The order of the low levels of H₆⁴⁺ (triangular prism, R = 1.25 bohr)

Two electrons move in the continuum around fixed nuclei: a right triangular prism with every edge R has H(1), H(2) and H(3) at its base, and H(4), H(5) and H(6) above them in that order, where R = 1.25. In atomic units Ĥ = h₁ + h₂ + 1/r₁₂, with h = −∇²/2 − 1/r_H(1) − 1/r_H(2) − 1/r_H(3) − 1/r_H(4) − 1/r_H(5) − 1/r_H(6). Energies omit the nuclear repulsion, 9·1/1.25 + 6·1/1.768 ≈ 10.594. The point group is D3h, with H(1) at (0.72, 0, −0.63) and the others placed by symmetry. Levels are numbered 1¹A₁′, 2¹A₁′, … in each sector. How much of their order can be proved?

Bounds are rounded outwards (lower ones down, upper ones up). Gaps come from the printed numbers.

The states of h below −0.86 are counted by the eigenvalues above 1 of its Birman–Schwinger kernel. Expanding that in 1710 Sturmians, with a bound on the rest, shows that eigenvalue number 30 is at most 0.936, so there are only 29: 6×a₁′ + 4×a₂″ + 6×e′ + 3×e″ + a₂′. Gaussian orbitals |i⟩ approximate those, and 2×a₁′ + e″ + e′ more allow for correlation. Bounds on their residuals prove h ≥ Σ eᵢ|i⟩⟨i| − 0.86(1 − P), where P projects on all 35. These are the main ones used below, with their radius about the centre of charge and their e:

orbital | √⟨r²⟩ | e
1a₁′ | 1.02 | −4.615
1a₂″ | 1.35 | −3.342
1e′ | 1.40 | −3.136
2a₁′ | 2.21 | −2.127
1e″ | 1.9 | −2.046
3a₁′ | 2.1 | −1.864
2e′ | 2.1 | −1.829
2a₂″ | 2.9 | −1.600
3e′ | 2.9 | −1.539

Without repulsion a configuration has its bare energy, the sum of its e. A state with an electron outside P is only known to lie above −4.615 − 0.86 = −5.475, a ceiling on every bound from these orbitals. Bazley's projection restores part of the repulsion: by Cauchy–Schwarz, 1/r₁₂ is at least the operator that is (Q r₁₂ Q)⁻¹ on a set Q of configurations and 0 elsewhere, so that replacement lowers every level. Here Q holds all 1225 products, and the true Ĥ in the same space gives upper bounds (45 s). Each gap is relative to the level's distance below the one-electron ion at −4.614.

level | leading configuration (uncertified) | its bare energy | lower | upper | gap
1¹A₁′ | (1a₁′)² 97% | −4.615 − 4.615 = −9.230 | −8.383 | −8.336 | 1.3%
1³A₂″ | 1a₁′ 1a₂″ 99% | −4.615 − 3.342 = −7.957 | −7.363 | −7.343 | 0.73%
1³E′ | 1a₁′ 1e′ 99% | −4.615 − 3.136 = −7.751 | −7.156 | −7.136 | 0.79%
1¹A₂″ | 1a₁′ 1a₂″ 96% | −4.615 − 3.342 = −7.957 | −7.123 | −7.042 | 3.3%
1¹E′ | 1a₁′ 1e′ 96% | −4.615 − 3.136 = −7.751 | −6.963 | −6.893 | 3.1%
1³A₁′ | 1a₁′ 2a₁′ 97% | −4.615 − 2.127 = −6.742 | −6.274 | −6.260 | 0.85%
2¹A₁′ | 1a₁′ 2a₁′ 92% | −4.615 − 2.127 = −6.742 | −6.208 | −6.165 | 2.8%
1¹E″ | 1a₁′ 1e″ 77% | −4.615 − 2.046 = −6.661 | −6.152 | −6.133 | 1.3%
1³E″ | 1a₁′ 1e″ 97% | −4.615 − 2.046 = −6.661 | −6.130 | −6.104 | 1.7%
3¹A₁′ | (1a₂″)² 50% | −3.342 − 3.342 = −6.684 | −6.090 | −6.072 | 1.2%
2³A₁′ | 1a₁′ 3a₁′ 97% | −4.615 − 1.864 = −6.479 | −5.991 | −5.972 | 1.4%
2¹E′ | 1a₁′ 2e′ 86% | −4.615 − 1.829 = −6.444 | −5.973 | −5.956 | 1.3%
2³E′ | 1a₁′ 2e′ 96% | −4.615 − 1.829 = −6.444 | −5.962 | −5.944 | 1.4%
4¹A₁′ | 1a₁′ 3a₁′ 48% | −4.615 − 1.864 = −6.479 | −5.901 | −5.841 | 4.9%
2³E″ | 1a₂″ 1e′ 98% | −3.342 − 3.136 = −6.478 | −5.893 | −5.868 | 2.0%
2³A₂″ | 1a₁′ 2a₂″ 96% | −4.615 − 1.600 = −6.215 | −5.839 | −5.816 | 1.9%
2¹A₂″ | 1a₁′ 2a₂″ 91% | −4.615 − 1.600 = −6.215 | −5.820 | −5.776 | 3.8%
3³E′ | 1a₁′ 3e′ 95% | −4.615 − 1.539 = −6.154 | −5.786 | −5.763 | 2.0%
2¹E″ | 1a₂″ 1e′ 70% | −3.342 − 3.136 = −6.478 | −5.785 | −5.723 | 5.6%
3¹E′ | 1a₁′ 3e′ 90% | −4.615 − 1.539 = −6.154 | −5.767 | −5.725 | 3.8%
1³A₂′ | (1e′)² 99% | −3.136 − 3.136 = −6.272 | −5.706 | −5.682 | 2.2%
4¹E′ | (1e′)² 78% | −3.136 − 3.136 = −6.272 | −5.634 | −5.588 | 4.7%

The same calculation puts every other level at −5.584 or above, so exactly 6·1 + 6·2 + 5·3 + 5·6 = 63 states lie lower, counting each level's spin and spatial degeneracy. The proved order is 1¹A₁′ < 1³A₂″ < 1³E′ < 1¹A₂″ < 1¹E′ < 1³A₁′ < 2¹A₁′ < 1¹E″ < 1³E″ < 3¹A₁′ < {2³A₁′, 2¹E′, 2³E′} < {4¹A₁′, 2³E″} < {2³A₂″, 2¹A₂″, 3³E′, 2¹E″, 3¹E′} < 1³A₂′ < 4¹E′, with chains of overlapping enclosures in braces. Within braces, 2³A₁′ lies below 2³E′; 2³A₂″ lies below 3³E′, 2¹E″ and 3¹E′; 2¹A₂″ lies below 3¹E′. Repulsion puts 2³A₂″ below 2¹E″, although 1a₁′ 2a₂″ starts 0.263 above 1a₂″ 1e′.

Separate Temple–Lehmann bounds with correlated Gaussians narrow 1¹A₁′ to [−8.3427639, −8.3427411], 1³A₂″ to [−7.3458220, −7.3457606] and 1³E′ to [−7.138606, −7.138306].

Where one configuration makes up at least half of both a triplet and a singlet of the same symmetry, the best of these enclosures test Hund's rule. The means are those of the pure configuration in each spin:

configuration | levels | ⟨r₁₂⟩ | ⟨1/r₁₂⟩ | singlet − triplet | lower level
1a₁′ 1a₂″ | 1³A₂″, 1¹A₂″ | 1.81, 1.32 | 0.628, 0.983 | [0.2227606, 0.3038220] | triplet
1a₁′ 1e′ | 1³E′, 1¹E′ | 1.81, 1.40 | 0.631, 0.928 | [0.175306, 0.245606] | triplet
1a₁′ 2a₁′ | 1³A₁′, 2¹A₁′ | 2.29, 2.22 | 0.504, 0.634 | [0.052, 0.109] | triplet
1a₁′ 1e″ | 1³E″, 1¹E″ | 2.00, 1.96 | 0.581, 0.664 | [−0.048, −0.003] | singlet
1a₁′ 2e′ | 2³E′, 2¹E′ | 2.21, 2.18 | 0.526, 0.574 | [−0.029, 0.006] | undecided
1a₂″ 1e′ | 2³E″, 2¹E″ | 1.83, 1.78 | 0.625, 0.737 | [0.083, 0.170] | triplet
1a₁′ 2a₂″ | 2³A₂″, 2¹A₂″ | 2.86, 2.84 | 0.415, 0.464 | [−0.004, 0.063] | undecided
1a₁′ 3e′ | 3³E′, 3¹E′ | 2.93, 2.91 | 0.405, 0.451 | [−0.004, 0.061] | undecided